Casimir bounds for Fe₃Mn₃ as a triangle with a dangling site on each vertex

Sites 1, 2, 3 are Fe³⁺ (s = 5/2); sites 4, 5, 6 are Mn²⁺ (s = 5/2). H = Σ J Sᵢ·Sⱼ over 6 bonds (model values, cm⁻¹):
J = 40 on 1–2, 1–3, 2–3
J = 4 on 1–4, 2–5, 3–6
Bound E₀, the lowest of its 46,656 energies, by splitting H into solvable pieces.

Bounds are rounded outwards (lower ones down, upper ones up). Gaps, the slack and its shares come from the printed numbers.

If H is a sum of pieces, E₀ is at least the sum of their lowest eigenvalues. S(A) sums the spins on the sites A, so S(A)² = Σ s(s+1) + 2Σ Sᵢ·Sⱼ. Two such spins of sizes a and b, coupled to c (written a ⊗ b → c), have S(A)·S(B) = [c(c+1) − a(a+1) − b(b+1)]/2. Images are under the 6 symmetries generated by (2 3)(5 6) and (1 2)(4 5).

Minimizing each bond, E₀ ≥ −3×40×(5/2)×(5/2 + 1) − 3×4×(5/2)×(5/2 + 1) = −1155. That would need S₁·S(2,3,4) = −3×8.75 = −26.25, below its minimum −21.25.

A star is a site with some of its neighbours. A linear program shares the couplings among stars:
  4 S₁·S(2,3,4) ≥ −4×(5/2)×(15/2 + 1) = −85; likewise S₂·S(1,3,5) and S₃·S(1,2,6)
  16 S₁·S(2,3) ≥ −16×(5/2)×(5 + 1) = −240; likewise S₂·S(1,3) and S₃·S(1,2)
Pairs in several pieces get their full J: 2×16 + 2×4 = 40 on 1–2 (and pairs equivalent by symmetry). So E₀ ≥ −3×85 − 3×240 = −975. No weights do better: ⟨Sᵢ·Sⱼ⟩ = −7.5 on 1–2, 1–3, 2–3; −6.25 on 1–4, 2–5, 3–6 obeys all such inequalities at this energy. But it makes S(1,2,3)² = 26.25 + 2×(−3×7.5) = −18.75, below its minimum 0.75.

Adding triangles:
  20 S(1,2,3)² ≥ 20×(1/2)×(3/2) = 15
  4 S₁·S₄ ≥ −4×(5/2)×(5/2 + 1) = −35; likewise S₂·S₅ and S₃·S₆
Subtract the squares' s(s+1) terms, 60×8.75 = 525. So E₀ ≥ 15 − 3×35 − 525 = −615.

S(A)², S(B)² and S(A)·S(B) commute, so mixed pieces are solvable too, bonded or not:
  4 S₁·S(2,3,4) + 0.9 S(2,3,4)² is least at 5/2 ⊗ 11/2 → 3: 4×(−16.25) + 0.9×35.75 = −32.825 [3 images]
  14.35 S(1,2,3)² ≥ 14.35×(1/2)×(3/2) = 10.7625
  −1.8 S₄·S(2,3) + 0.75 S(2,3)² is least at 5/2 ⊗ 3 → 11/2: −1.8×7.5 + 0.75×12 = −4.5 [3 images]
Pairs in several pieces get their full J: 28.7 + 2×4 + 1.8 + 1.5 = 40 on 1–2; 1.8 − 1.8 = 0 on 1–5 (and pairs equivalent by symmetry). Subtract the squares' s(s+1) terms, 55.65×8.75 = 486.9375. So E₀ ≥ −3×32.825 + 10.7625 − 3×4.5 − 486.9375 = −588.15.

Any state's mean energy bounds E₀ from above. A collinear state with 2, 3, 4 down frustrates 2–3 and gives −2×250 − 3×25 + 250 = −325. In a coupled state Sᵢ acts as gᵢS(A) (projection theorem), with g = 1 at first. Joining A to B adds the energy K times the product S(A)·S(B), where K = Σ J gᵢgⱼ over the bonds between them:
  Align S(4,6) to 5: g = 1/2.
  S₁ with S₃, 5/2 ⊗ 5/2 → 3: product (12 − 8.75 − 8.75)/2 = −2.75, K = 40, energy −110; g scales by 1/2 and 1/2.
  S(1,3) with S₂, 3 ⊗ 5/2 → 1/2: product (0.75 − 12 − 8.75)/2 = −10, K = 2×40×(1/2) = 40, energy −400; g scales by (12 − 10)/0.75 = 8/3 and −5/3.
  S(4,6) with S₅, 5 ⊗ 5/2 → 5/2: product (8.75 − 30 − 8.75)/2 = −15, K = 0, energy 0; g scales by (30 − 15)/8.75 = 12/7 and −5/7.
  S(1,2,3) with S(4,5,6), 1/2 ⊗ 5/2 → 2: product (6 − 0.75 − 8.75)/2 = −1.75, K = 2×4×(6/7)×(4/3) + 4×(−5/3)×(−5/7) = 292/21, energy −73/3.
So E₀ ≤ −110 − 400 − 73/3 = −1603/3, with S = 2.

method | certified E₀ | relative gap to −565.87
6 bonds | ≥ −1155.00 | 104%
+ 12 stars | ≥ −975.00 | 72%
+ 1 triangle | ≥ −615.00 | 8.7%
7 pieces as above | ≥ −588.15 | 3.9%
best mixed pieces found (<0.1 s) | ≥ −588.01 | 3.9%
SDP, ⟨O†O⟩ ≥ 0 for O linear in the spins (4 moments, <0.1 s) | ≥ −630.01 | 11%
SDP, O quadratic (30 moments, <0.1 s) | ≥ −576.95 | 2.0%
collinear | ≤ −325.00 | 43%
coupled | ≤ −534.33 | 5.6%
diagonalization (blocks ≤ 609, 0.5 s) | −565.88 to −565.87 | 0

Uncertified ⟨Sᵢ·Sⱼ⟩, averaged over images, in the ground state (coupled state in brackets): −4.14 (−4.25) on 1–2, −5.76 (−2.03) on 1–4. The last split's slack, −565.87 + 588.15 = 22.28, divides among its pieces by how far their means in that state (from unrounded correlations) exceed their minima:
piece | mean | minimum | share with images
14.35 S(1,2,3)² | 20.3 | 10.7625 | 43%
4 S₁·S(2,3,4) + 0.9 S(2,3,4)² | −30.46 | −32.825 | 32%
−1.8 S₄·S(2,3) + 0.75 S(2,3)² | −2.6 | −4.5 | 26%
Rounding makes the shares total 101%.

Diagonalization finds S = 0 for the ground state, not the coupled state's 2. It puts other total spins, led by 1, above −564.62, so at least 1.25 cm⁻¹ higher.